Three spinless fermions in a lattice of five wells, in one dimension

Three spinless fermions (ħ = m = 1) move in the continuum between hard walls at x = ±5, in the potential v(x) = −cos(πx). They have the Rydberg-dressed repulsion w(r) = 2/[1 + r⁶]. E is the lowest level, and E′ the second level.

Bounds, including those on one-particle levels, are rounded outwards (lower ones down, upper ones up). Gaps come from the printed numbers.

The lowest one-particle levels are:
orbital | free wavenumber | energy to first order in v | certified at least
1 | (1/10)π | 0.049 + 0 | −0.055
2 | (1/5)π | 0.197 + 0 | 0.080
3 | (3/10)π | 0.444 + 0 | 0.294
4 | (2/5)π | 0.790 + 0 | 0.554
5 | (1/2)π | 1.234 − 0.500 | 0.709
6 | (3/5)π | 1.777 + 0 | 1.960
Dropping w gives E ≥ −0.055 + 0.080 + 0.294 = 0.319.

A preliminary trial state gives E ≤ 0.48. Bazley's inequality w ≥ P[P(w + c)⁻¹P]⁻¹P − c holds for any projection P and shift c > 0. If P keeps the orbital products with energy under the cutoff 0.48 + 3c, all others stay at or above 0.48, and a finite matrix gives the bound. Projected singly, the pairs in the orbitals (1,2,3), even or odd under exchange, would trade means for harmonic means:
pair | number | ⟨w⟩ | 1/⟨1/(w + 0.02)⟩ − 0.02
(1,2) odd | 1 | 0.418 − 0.375 ≈ 0.043 | 0.004
(1,3) odd | 1 | 0.418 − 0.337 ≈ 0.081 | 0.008
(2,3) odd | 1 | 0.327 − 0.241 ≈ 0.086 | 0.007
First order is about 0.319 + 0.043 + 0.081 + 0.086 ≈ 0.529. The cutoff 0.54 keeps one state and gives 0.340. The best trial state's main configurations in the first eight orbitals have these uncertified weights.
orbitals | energy | in that matrix's lowest state | in the best trial state
(1,2,3) | −0.055 + 0.080 + 0.294 = 0.319 | 1.0000 | 0.9476
(1,3,4) | −0.055 + 0.294 + 0.554 = 0.793 | left out | 0.0312
(1,2,5) | −0.055 + 0.080 + 0.709 = 0.734 | left out | 0.0072
(2,3,5) | 0.080 + 0.294 + 0.709 = 1.083 | left out | 0.0043
(3,4,5) | 0.294 + 0.554 + 0.709 = 1.557 | left out | 0.0018
(1,5,6) | −0.055 + 0.709 + 1.960 = 2.614 | left out | 0.0015
(1,4,5) | −0.055 + 0.554 + 0.709 = 1.208 | left out | 0.0015
all others | – | under 0.0005 | 0.0049

Rayleigh–Ritz gives upper bounds, and gaps are relative to w's effect, 0.150.
c | cutoff | states | lower | upper | gap | time
0.02 | 0.54 | 1 | 0.34 | 0.54 | 133% | 50 ms
0.1 | 0.78 | 3 | 0.37 | 0.53 | 107% | 50 ms
0.5 | 1.98 | 10 | 0.420 | 0.493 | 49% | 50 ms
1 | 3.48 | 30 | 0.452 | 0.476 | 16% | 60 ms
2 | 6.48 | 81 | 0.4647 | 0.4710 | 4.2% | 70 ms
5 | 15.48 | 355 | 0.46890 | 0.46921 | 0.21% | 0.15 s
10 | 30.48 | 1067 | 0.469088 | 0.469159 | 0.047% | 0.99 s
At the fixed cutoff 15.48, c = 0.25 gives 0.46766, c = 2.5 gives 0.46871, c = 5 gives 0.46890 and c = 5.5 gives only the omitted states' 15.48 − 3 × 5.5 = −1.02. Altogether 0.469088 ≤ E ≤ 0.469159.

The same method encloses the other states.
state | bound without w | main orbitals and weight | lower | upper | minus E
second level | 0.579 | (1,2,4), 95% | 0.766115 | 0.766214 | [0.296956, 0.297126]
third level | 0.734 | (1,3,4), 53% | 0.97739 | 0.97751 | [0.508231, 0.508422]

Other repulsions give:
w | E | E′ − E
0.2/[1 + r⁶] | [0.34052, 0.34054] | [0.26362, 0.26366]
0.5/[1 + r⁶] | [0.36802, 0.36806] | [0.26930, 0.26938]
1/[1 + r⁶] | [0.40750, 0.40758] | [0.27860, 0.27878]
3/[1 + r⁶] | [0.51493, 0.51528] | [0.31434, 0.31520]